Quantum Max Cut on a gyroelongated pentagonal pyramid, with weights

On 11 qubits, hᵢⱼ = (1 − SWAPᵢⱼ)/2 projects on a singlet. Bound the top eigenvalue λ of Σ w hᵢⱼ over the 25 edges:
w = 3 on 2–8, 3–4, 3–9, 4–9, 5–10, 8–9, 9–10
w = 2 on 1–6, 1–7, 2–3, 3–8, 4–5, 4–10, 6–7
w = 1 on 1–2, 1–5, 1–11, 2–7, 2–11, 3–11, 4–11, 5–6, 5–11, 6–10, 7–8

Bounds are rounded outwards (lower ones down, upper ones up). Percentages come from the printed bounds, and the share of λ that the matching achieves is rounded down.

Any state's score bounds λ from below. A maximum cut, {1,4,7,8,10,11} | {2,3,5,6,9}, misses 1–7, 1–11, 2–3, 3–9, 4–10, 4–11, 5–6, 7–8, and scores 33/2 as a product state. Singlets on the matching 1–11, 3–4, 5–10, 6–7, 8–9 leave 1/4 on the other edges, and score 12 + 34/4 = 20.5.

From above, a star of d edges has Σh ≤ (d+1)/2, so the positive parts of 2⟨h⟩ − 1 form a fractional matching. Its dual, yᵢ + yⱼ ≥ w with y = 2 on {8,10}, 3/2 on {3,4,9} and 1 on {1,2,5,6,7} (0 elsewhere), gives λ ≤ (46 + 13.5)/2 = 29.75.

Squares of Hermitian operators are nonnegative, and expand by h² = h and {hᵢⱼ, hᵢₖ} = (hᵢⱼ + hᵢₖ − hⱼₖ)/2. Images are under (2 5)(3 4)(6 7)(8 10).
  (9 − 3(h₁,₂ + h₂,₁₁) − 4(h₂,₃ + h₂,₈) − 2h₂,₇)² = 81 − 25.5(h₁,₂ + h₂,₁₁) − 32(h₂,₃ + h₂,₈) − 18h₂,₇ − 6(h₁,₃ + h₁,₈ + h₃,₁₁ + h₈,₁₁) − 3(h₁,₇ + h₇,₁₁) − 4.5h₁,₁₁ − 4(h₃,₇ + h₇,₈) − 8h₃,₈, weight 7, 2 images
  (9 − 5(h₂,₈ + h₈,₉) − 3(h₃,₈ + h₇,₈))² = 81 − 37.5(h₂,₈ + h₈,₉) − 25.5(h₃,₈ + h₇,₈) − 7.5(h₂,₃ + h₂,₇ + h₃,₉ + h₇,₉) − 12.5h₂,₉ − 4.5h₃,₇, weight 5, 2 images
  (5 − (h₃,₉ + h₄,₉) − 3(h₈,₉ + h₉,₁₀))² = 25 − 5.5(h₃,₉ + h₄,₉) − 13.5(h₈,₉ + h₉,₁₀) − 0.5h₃,₄ − 1.5(h₃,₈ + h₃,₁₀ + h₄,₈ + h₄,₁₀) − 4.5h₈,₁₀, weight 51
  (3 − 2(h₁,₂ + h₁,₁₁ + h₂,₁₁))² = 9 − 6(h₁,₂ + h₁,₁₁ + h₂,₁₁), weight 19, 2 images
  (3 − 2(h₁,₆ + h₁,₇ + h₆,₇))² = 9 − 6(h₁,₆ + h₁,₇ + h₆,₇), weight 94
  (3 − 2(h₂,₃ + h₂,₈ + h₃,₈))² = 9 − 6(h₂,₃ + h₂,₈ + h₃,₈), weight 54, 2 images
  (3 − 2(h₂,₇ + h₂,₈ + h₇,₈))² = 9 − 6(h₂,₇ + h₂,₈ + h₇,₈), weight 23, 2 images
  (3 − 2(h₃,₄ + h₃,₉ + h₄,₉))² = 9 − 6(h₃,₄ + h₃,₉ + h₄,₉), weight 93
  (3 − 2(h₃,₄ + h₃,₁₁ + h₄,₁₁))² = 9 − 6(h₃,₄ + h₃,₁₁ + h₄,₁₁), weight 42
The weighted sum is ≥ 0, with constant 2×7×81 + 2×5×81 + 51×25 + 2×19×9 + 94×9 + 2×54×9 + 2×23×9 + 93×9 + 42×9 = 7008. Dropping non-edges, each coefficient of −h should reach 292w:
  1–2, 1–5: 7×25.5 + 19×6 = 292.5
  1–6, 1–7: 7×3 + 94×6 = 585
  1–11: 2×7×4.5 + 2×19×6 = 291, short by 1
  2–3, 4–5: 7×32 + 5×7.5 + 54×6 = 585.5
  2–7, 5–6: 7×18 + 5×7.5 + 23×6 = 301.5
  2–8, 5–10: 7×32 + 5×37.5 + 54×6 + 23×6 = 873.5, short by 2.5 each
  2–11, 5–11: 7×25.5 + 19×6 = 292.5
  3–4: 51×0.5 + 93×6 + 42×6 = 835.5, short by 40.5
  3–8, 4–10: 7×8 + 5×25.5 + 51×1.5 + 54×6 = 584
  3–9, 4–9: 5×7.5 + 51×5.5 + 93×6 = 876
  3–11, 4–11: 7×6 + 42×6 = 294
  6–7: 94×6 = 564, short by 20
  6–10, 7–8: 7×4 + 5×25.5 + 23×6 = 293.5
  8–9, 9–10: 5×37.5 + 51×13.5 = 876
Since h ≤ 1, λ ≤ (7008 + 66.5)/292 < 24.2278.

Diagonalization certifies 22.3376 ≤ λ ≤ 22.3377. Measured from the lower end, the stars are 33% off and these squares 8.5%. At level k of a hierarchy, a semidefinite program finds the best sum of squares of degree-k polynomials in Paulis or swaps:
  Pauli level 1 (31 moments): λ ≤ 29.3539, 31% off
  swap level 1 (541 moments, 0.2 s): λ ≤ 23.1102, 3.5% off
  Pauli level 2 (541 moments, 0.7 s): λ ≤ 22.8210, 2.2% off

Uncertified ⟨h⟩ at swap level 1 (in brackets, the top eigenstate), for one edge of each symmetry class: 0.44 (0.61) on 1–2, 0.36 (0.28) on 1–6, 0.67 (0.02) on 1–11, 0.51 (0.34) on 2–3, 0.37 (0.33) on 2–7, 0.68 (0.67) on 2–8, 0.34 (0.53) on 2–11, 0.73 (0.91) on 3–4, 0.25 (0.34) on 3–8, 0.37 (0.28) on 3–9, 0.36 (0.26) on 3–11, 0.78 (0.93) on 6–7, 0.39 (0.30) on 6–10, 0.68 (0.69) on 8–9. The relaxation puts 17.817 on the 55 pairs within {1…11}, where a total spin ≥ 1/2 allows (11 − 1)(11 + 3)/8 = 17.5. That constraint alone gives 23.0057, closing 14% of the gap.

Total spin 11/2 scores 0. For each lower total spin S, the top eigenvalue, and its bound from swap level 1 with ⟨hS²⟩ = S(S+1)⟨h⟩ imposed:
  S = 9/2, irrep [10,1], dimension 11 − 1 = 10: 8.193; bound 8.198
  S = 7/2, irrep [9,2], dimension 55 − 11 = 44: 13.572; bound 14.158
  S = 5/2, irrep [8,3], dimension 165 − 55 = 110: 17.965; bound 18.686
  S = 3/2, irrep [7,4], dimension 330 − 165 = 165: 21.321; bound 21.723
  S = 1/2, irrep [6,5], dimension 462 − 330 = 132: 22.338; bound 23.002
Only S = 1/2 has a bound reaching λ.

By the printed squares alone, the matching achieves 20.5/24.2278 ≥ 84.6% of λ.